Certifying the spin gap of a C₁₁H₁₁ anion with one square in the Hubbard model

The neutral parent is C₁₁H₁₁, with the SMILES [CH2]C=C(C=C)C1=C(C=C)C=C1. Its 11 carbons, numbered in that order, have one π orbital each, and the 11 bonds are 1–2–3–4–5, 6–7–8–9, 10–11, 3–6, 6–11 and 7–10. The Hamiltonian is H = −t Σ hᵢⱼ + U Σ nᵢ↑nᵢ↓, where hᵢⱼ = Σσ (c†ᵢσ cⱼσ + h.c.) hops along a bond. Here t = 1 and U = 1, so energies are in units of t.

For 12 π electrons in this finite lattice model, E(S) is the lowest energy with total spin S. Which spin lies lowest, and by how much?

Bounds are rounded outwards (lower ones down, upper ones up). Gaps and percentages come from the rounded numbers.

The Hückel levels are ±2.3674, ±1.7321, ±1.1195, ±1, ±0.3773 and 0, so 12 free electrons close a shell below a gap of 0.3773. Atom by atom, the frontier orbitals are (0, 0, 0, 0, 0, 0, 0.58, 0, −0.58, 0, −0.58) at 0 and (0.42, −0.16, −0.36, −0.16, 0.42, 0.45, 0.06, 0.03, −0.07, −0.50, 0.13) at 0.3773. The table has the first four of the six possible spins.

S | multiplets | free electrons | E(S) ≤ (Lanczos vector)
0 | 60,984 | −13.19 | −10.086
1 | 98,010 | −12.82 | −9.847
2 | 45,375 | −11.44 | −8.709
3 | 8,470 | −9.32 | −7.022

The trial states suggest Δ = E(1) − E(0) ≈ 0.239, but a positive lower bound on Δ needs a lower bound on E(1) above −10.086. We minimize ⟨H⟩ over moments for which ⟨A†B⟩ is a positive semidefinite matrix, and verify the dual solution in interval arithmetic. The sector enters as ⟨A†Z⟩ = 0 for Z = Σnᵢ − 12 and the total Sᶻ − S and S⁺, which annihilate a multiplet's top state. Moments are averaged over the symmetry (1↔5, 2↔4). Rung 0 draws A and B from 1, cᵢσ, nᵢ, nᵢ↑nᵢ↓, cᵢ↑cᵢ↓ and the spins Sᵢ, and each later rung adds a family, all together with adjoints, spin-rotated images and i ↔ j.

rung | added | moments | seconds | E(0) ≥ | E(1) ≥ | Δ ≥ | Δ ≤
0 | – | 289 and 528 | 0.6 | −12.193 | −11.816 | −1.730 | 2.346
1 | nᵢ↓cᵢ↑ on the 11 atoms | 404 and 758 | 0.8 | −10.363 | −10.044 | 0.042 | 0.516
2 | Sᶻᵢcⱼ↑ + S⁻ᵢcⱼ↓ on the 11 bonds | 815 and 1614 | 3.7 | −10.196 | −9.930 | 0.156 | 0.349
3 | Sᶻᵢcₖ↑ + S⁻ᵢcₖ↓ on the 12 pairs i, k two bonds apart | 1499 and 3152 | 25 | −10.135 | −9.899 | 0.187 | 0.288
4 | c†ᵢσ cⱼσ′ and cᵢσ cⱼσ′ on the 11 bonds | 1881 and 4170 | 44 | −10.131 | −9.895 | 0.191 | 0.284

Rung 1 is the first to prove Δ > 0, and the last bracket is 39% as wide as the expected gap. For the other spins, rung 1 without the condition on S⁺ gives E(S) ≥ −8.956 for all S ≥ 2. So the ground state is a singlet, and these bounds put every other spin at least 0.191 higher. The differences of each rung's two lower bounds, 0.319, 0.266, 0.236 and 0.236 from rung 1 on, are only estimates. At rung 2, a rotation-invariant mixture with only ⟨S²⟩ ≥ 2 has 815 moments and gives E(1) ≥ −10.196, a loss of 0.266. Keeping Sᶻ = 1 but dropping the condition on S⁺ gives −9.930, with no loss at these digits.

Some uncertified moments at rung 4, beside the symmetry-averaged trial states', are:

moment | S = 0, optimum | S = 0, trial | S = 1, optimum | S = 1, trial
⟨Sᶻ₁⟩ | 0.000 | 0.000 | 0.096 | 0.095
⟨Sᶻ₂⟩ | 0.000 | 0.000 | 0.001 | −0.003
⟨Sᶻ₃⟩ | 0.000 | 0.000 | 0.059 | 0.061
⟨Sᶻ₆⟩ | 0.000 | 0.000 | 0.102 | 0.101
⟨Sᶻ₇⟩ | 0.000 | 0.000 | 0.168 | 0.179
⟨Sᶻ₈⟩ | 0.000 | 0.000 | −0.025 | −0.032
⟨Sᶻ₉⟩ | 0.000 | 0.000 | 0.187 | 0.190
⟨Sᶻ₁₀⟩ | 0.000 | 0.000 | 0.136 | 0.133
⟨h₁₂⟩ | 1.706 | 1.736 | 1.603 | 1.618
⟨h₂₃⟩ | 0.896 | 0.865 | 0.984 | 0.974
⟨h₃₆⟩ | 1.294 | 1.353 | 1.044 | 1.050
⟨h₆₇⟩ | 0.717 | 0.701 | 0.743 | 0.742
⟨h₆,₁₁⟩ | 0.840 | 0.812 | 0.939 | 0.939
⟨h₇₈⟩ | 1.105 | 1.094 | 1.105 | 1.096
⟨h₇,₁₀⟩ | 0.942 | 0.951 | 0.907 | 0.903
⟨h₈₉⟩ | 1.546 | 1.561 | 1.531 | 1.551
electrons per orbital at −0.3773 | 1.951 | 1.954 | 1.949 | 1.982
electrons per orbital at 0.0000 | 1.836 | 1.984 | 1.024 | 1.000
electrons per orbital at 0.3773 | 0.193 | 0.047 | 0.985 | 1.004
electrons per orbital at 1.0000 | 0.024 | 0.026 | 0.035 | 0.028

For other values of U the first rungs give these lower bounds on Δ.

U | E(0) ≤ | E(1) ≤ | difference | rung 1 | rung 2
2 | −7.412 | −7.263 | 0.149 | −0.433 | −0.103
4 | −3.210 | −3.084 | 0.126 | −1.082 | −0.435
8 | 2.834 | 2.972 | 0.138 | −1.579 | −0.661
16 | 12.227 | 12.300 | 0.073 | −1.835 | −0.773